Rydberg blockade on a 25-site patch of the honeycomb lattice, at detuning Δ = 0.5

25 atoms sit on a triangular grid of spacing 1 (dots are empty):
   .   1   .   2   3   .
 .   .   4   5   .   6   .
   7   8   .   9  10   .
11   .  12  13   .  14  15
  16  17   .  18  19   .
 .   .  20  21   .  22   .
   .  23   .  24  25   .
A radius of 1.9 blockades 78 pairs. No such pair may be doubly excited. In units of half the Rabi frequency, H = −Σ σˣᵢ − Δk on the allowed configurations, where k counts excited atoms and Δ = 0.5. Bound the lowest energy E₀.

Bounds, including those on Hψ/ψ, ⟨k⟩ and the cliques' levels, are rounded outwards (lower ones down, upper ones up). Widths come from the printed bounds.

Keeping the blockade only inside the cliques {1,4,5,8}, {2,3,6}, {7,11,16}, {9,12,13,18}, {10,14,15,19}, {17,20,21,23}, {22,24,25} enlarges the space, which can only lower the energy. Each clique is then a superatom whose drive grows as √size, with lowest level −(0.5 + √(0.25 + 4×4))/2 > −2.266 and −(0.5 + √(0.25 + 4×3))/2 = −2, so E₀ ≥ −4×2.266 − 3×2 = −15.064.

Off-diagonal elements are ≤ 0, so E₀ ≥ min Hψ/ψ for any ψ > 0 (Barta). The N(k) configurations with k excitations leave at most F(k) atoms free to be excited. Take ψ = 0.61ᵏ. Then Hψ/ψ (last column) is lowest for an excited set that leaves the most free:
k | N | such a set | its free atoms | F | −k/0.61 − 0.5k − 0.61F ≥
0 | 1 | {} | {1…25} | 25 | −15.25
1 | 25 | {1} | {2,3,6,7,9…25} | 21 | −14.95
2 | 222 | {1,2} | {7,10…25} | 17 | −14.65
3 | 895 | {1,3,15} | {7,9,11,12,13,16,17,18,20…25} | 14 | −14.96
4 | 1757 | {1,2,11,23} | {10,12,13,14,15,18,19,22,24,25} | 10 | −14.66
5 | 1722 | {1,2,11,12,23} | {10,14,15,19,22,24,25} | 7 | −14.97
6 | 828 | {1,2,11,12,23,24} | {10,14,15,19} | 4 | −15.28
7 | 160 | {1,2,7,10,17,18,25} | {} | 0 | −14.98
So this ψ gives E₀ ≥ −15.28. From above, ψ = 0.6ᵏ weights the rows by N×0.36ᵏ ≈ 1, 9, 28.8, 41.8, 29.5, 10.4, 1.80, 0.125. The unrounded weights give ⟨k⟩ ≥ 3.0528, so E₀ ≤ −(0.5 + 2/0.6)⟨k⟩ ≤ −11.70.

Now let ψ be any function of k. Barta gives E₀ ≥ −14.88 if every ratio r(k) = ψ(k+1)/ψ(k) has F(k)r(k) ≤ 14.88 − 0.5k − k/r(k−1). Rounding each down:
  r(0) = 14.88/25 → 0.595
  r(1) = (14.88 − 0.5 − 1/0.595)/21 → 0.604
  r(2) = (14.88 − 1 − 2/0.604)/17 → 0.621
  r(3) = (14.88 − 1.5 − 3/0.621)/14 → 0.61
  r(4) = (14.88 − 2 − 4/0.61)/10 → 0.632
  r(5) = (14.88 − 2.5 − 5/0.632)/7 → 0.638
  r(6) = (14.88 − 3 − 6/0.638)/4 → 0.618
and finally 14.88 − 3.5 − 7/0.618 ≈ 0.053 ≥ 0. This is a tridiagonal eigenproblem with squared off-diagonals (k+1)F(k) = 25, 42, 51, 56, 50, 42, 28. Rayleigh's upper bound replaces F(k) by its mean (k+1)N(k+1)/N(k), giving 25, 2²×222/25 ≈ 35.5, 3²×895/222 ≈ 36.3, 4²×1757/895 ≈ 31.4, 5²×1722/1757 ≈ 24.5, 6²×828/1722 ≈ 17.3, 7²×160/828 ≈ 9.47.

Or each excited atom brings its own factor:
atoms | neighbours | factor | true occupation ≈
1, 15, 23 | 1: {4,5,8} | 0.64 | 0.43
3, 11, 25 | 3: {2,5,6,10} | 0.7 | 0.24
2, 6, 7, 16, 22, 24 | 2: {3,4,5,6,9} | 0.64 | 0.14
4, 14, 20 | 4: {1,2,5,7,8,9,12} | 0.53 | 0.06
5, 8, 10, 17, 19, 21 | 5: {1,2,3,4,8,9,10,13} | 0.56 | 0.03
9, 12, 18 | 9: {2,4,5,6,10,12,13,14,18} | 0.56 | 0.07
13 | 13: {5,8,9,10,12,17,18,19,21} | 0.61 | 0.20
Of the 5610 configurations, none is worse than the first of these three:
  none excited, all free: −9×0.64 − 3×0.7 − 3×0.53 − 9×0.56 − 0.61 ≥ −15.100
  {3,4,11,13,14,20,25} excited, none free: −3.5 − 3/0.7 − 3/0.53 − 1/0.61 ≥ −15.086
  {4,6,11,13,15,20,22} excited, none free: −3.5 − 2/0.53 − 3/0.64 − 1/0.7 − 1/0.61 ≥ −15.030
So E₀ ≥ −15.100, against −15.28 with one factor.

Barta's and Rayleigh's bounds, each optimized separately, with parameters counted after symmetry and widths relative to the 8.8909 that driving provably gains below −3.5:
  ψ(k), from the two tridiagonal eigenvalues (7 parameters): [−14.8734, −11.7725], 35%
  a factor per excited atom (7 parameters): [−15.0394, −12.3157], 31%
  × a function of k (13 parameters): [−13.7979, −12.3279], 17%
  × a factor per free atom (19 parameters, 0.2 s): [−12.7758, −12.3847], 4.4%
  × pair factors at distance 2 in the blockade graph (41 parameters, 0.7 s): [−12.6176, −12.3871], 2.6%
  eigenvector (all 5610 configurations): [−12.3910, −12.3909]

Elsewhere ψ(k) gives [−5.19, −4.72] at Δ = −4, [−13.00, −10.35] at Δ = 0, [−21.90, −18.14] at Δ = 2 and [−141.38, −140.47] at Δ = 20. For large Δ the ends approach −7Δ − 28/Δ and −7Δ − 9.47/Δ.